Weighted Anderson clusters for the spin-1 Heisenberg J₁–J₂ chain with three-site exchange

Each site n ∈ ℤ has a spin Sₙ of length 1 (ħ = 1), and

H = Σₙ [Sₙ·Sₙ₊₁ + 2 Sₙ·Sₙ₊₂ + 0.1 {Sₙ·Sₙ₊₁, Sₙ₊₁·Sₙ₊₂}],

where braces are an anticommutator. Bound the ground-state energy per site, e, by sharing each coupling among its copies in a finite cluster, equally and then optimally.

Gaps come from the printed, rounded bounds.

If the translates of K add up to H, then e is at least K's lowest level. All bounds are verified and rounded outwards. On S₁S₂S₃, equal shares give

K = (1/2) (S₁·S₂ + S₂·S₃) + 2 S₁·S₃ + (1/10) {S₁·S₂, S₂·S₃}.

For total spin 1, with S₁ + S₂ of length 0, 1 or 2, the matrix is [[−1, −6√3/5, 0], [−6√3/5, −33/20, −√15/4], [0, −√15/4, −71/20]]. The sectors of K begin at −2.8 for total spin 0 (1 multiplet), −(17 + √661)/10 ≈ −4.271 for 1 (3), −1.6 for 2 (2) and 3.2 for 3 (1). So e ≥ −4.271.

On S₁…S₅, equal shares give

K = (1/4) (S₁·S₂ + S₂·S₃ + S₃·S₄ + S₄·S₅) + (2/3) (S₁·S₃ + S₂·S₄ + S₃·S₅) + (1/30) ({S₁·S₂, S₂·S₃} + {S₂·S₃, S₃·S₄} + {S₃·S₄, S₄·S₅}).

The lowest sectors of K begin at −3.283 for total spin 0 (6 multiplets), −3.614 for 1 (15), −2.813 for 2 (15) and −1.354 for 3 (10). So e ≥ −3.614.

The lowest multiplet has ⟨S₁·S₂⟩ = −0.20, ⟨S₂·S₃⟩ = −0.02, ⟨S₃·S₄⟩ = −0.02 and ⟨S₄·S₅⟩ = −0.20; ⟨S₁·S₃⟩ = −1.48, ⟨S₂·S₄⟩ = −1.96 and ⟨S₃·S₅⟩ = −1.48; ⟨{S₁·S₂, S₂·S₃}⟩ = −2.08, ⟨{S₂·S₃, S₃·S₄}⟩ = −2.69 and ⟨{S₃·S₄, S₄·S₅}⟩ = −2.08. To first order, moving part of a positive coupling to a copy with a higher mean raises the level, though the joint optimum need not follow this for every copy. Optimizing and rounding gives

K = 0.2 S₁·S₂ + 0.3 S₂·S₃ + 0.3 S₃·S₄ + 0.2 S₄·S₅ + 1.05 S₁·S₃ − 0.1 S₂·S₄ + 1.05 S₃·S₅ + 0.1 {S₂·S₃, S₃·S₄}.

The lowest sectors of K begin at −3.235 for total spin 0, −3.2661 for 1, −3.240 for 2 and −3.161 for 3. So e ≥ −3.267. This cluster's −3.257 in the table below uses the shares before rounding.

Matrix-product states of bond dimension χ give e ≤ −2.573 (χ = 2), −2.922 (χ = 4), −2.960 (χ = 8), −2.996 (χ = 16), −3.033 (χ = 32) and −3.037 (χ = 48). The table has each cluster's lower bound with equal shares, that level's total spin, and the bound with optimized shares. A gap is the distance to −3.037 as a fraction of |e| ≈ 3.037.

cluster | states | equal shares | total spin | gap | optimized | gap | time
S₁S₂S₃ | 27 | −4.271 | 1 | 41% | −4.271 | 41% | 0.01 s
S₁…S₄ | 81 | −4.369 | 0 | 44% | −4.271 | 41% | 0.02 s
S₁…S₅ | 243 | −3.614 | 1 | 19% | −3.257 | 7.2% | 0.06 s
S₁…S₆ | 729 | −3.540 | 0 | 17% | −3.250 | 7.0% | 0.2 s
S₁…S₇ | 2187 | −3.313 | 0 | 9.1% | −3.228 | 6.3% | 0.7 s
S₁…S₈ | 6561 | −3.414 | 0 | 12% | −3.226 | 6.2% | 4 s
S₁…S₉ | 19683 | −3.258 | 1 | 7.3% | −3.120 | 2.7% | 9 s

So −3.120 ≤ e ≤ −3.037. The lower bound comes from the row S₁…S₉, by a separate certificate that is not printed. Optimized, S₁…S₅ already beats the −3.258 of nine spins with equal shares. On S₁…S₇ optimizing gains 0.085. With the rest kept equal, reweighting Sₙ·Sₙ₊₁ alone recovers 34% of the unrounded gain; Sₙ·Sₙ₊₂ alone, 48%; {Sₙ·Sₙ₊₁, Sₙ₊₁·Sₙ₊₂} alone, 19% (separate gains need not add up).

On S₁…S₉, the rounded shares below, listed from left to right, prove e ≥ −3.144. This cluster's −3.120 in the table above uses the shares before rounding. At the optimum, some state of the lowest level gives all copies of a term one mean. The means are uncertified.

term | copies' means at equal shares | new shares | common mean at the optimum | trial state
Sₙ·Sₙ₊₁ | −0.38, 0.13, −0.20, −0.05, −0.05, −0.20, 0.13, −0.38 | 0.06, 0.12, 0.16, 0.16, 0.16, 0.16, 0.12, 0.06 | −0.104 | −0.094
Sₙ·Sₙ₊₂ | −1.55, −1.70, −1.30, −1.14, −1.30, −1.70, −1.55 | 0.34, −0.02, 0.69, −0.02, 0.69, −0.02, 0.34 | −1.409 | −1.375
{Sₙ·Sₙ₊₁, Sₙ₊₁·Sₙ₊₂} | −2.20, −2.36, −1.83, −1.61, −1.83, −2.36, −2.20 | 0.01, 0.02, 0.01, 0.02, 0.01, 0.02, 0.01 | −1.986 | −1.923

Periodic rings have the uncertified energies per site −3.2226 for 8 sites (below [−3.120, −3.037]), −2.8747 for 9 (above) and −2.9015 for 10 (above).

With coupling J on {Sₙ·Sₙ₊₁, Sₙ₊₁·Sₙ₊₂}, the cluster S₁…S₅ has these rounded best shares. The upper bounds use χ ≤ 16.

J | equal-share bound | shares of Sₙ·Sₙ₊₁ | Sₙ·Sₙ₊₂ | {Sₙ·Sₙ₊₁, Sₙ₊₁·Sₙ₊₂} | e ≥ | e ≤
0.05 | −3.502 | 0.2, 0.3, 0.3, 0.2 | 1, 0, 1 | 0, 0.05, 0 | −3.182 | −2.903
0.15 | −3.729 | 0.18, 0.32, 0.32, 0.18 | 1.08, −0.16, 1.08 | 0, 0.15, 0 | −3.370 | −3.096
0.2 | −3.848 | 0.2, 0.3, 0.3, 0.2 | 1.1, −0.2, 1.1 | 0, 0.2, 0 | −3.498 | −3.200
0.3 | −4.090 | 0.15, 0.35, 0.35, 0.15 | 1.175, −0.35, 1.175 | −0.005, 0.31, −0.005 | −3.715 | −3.416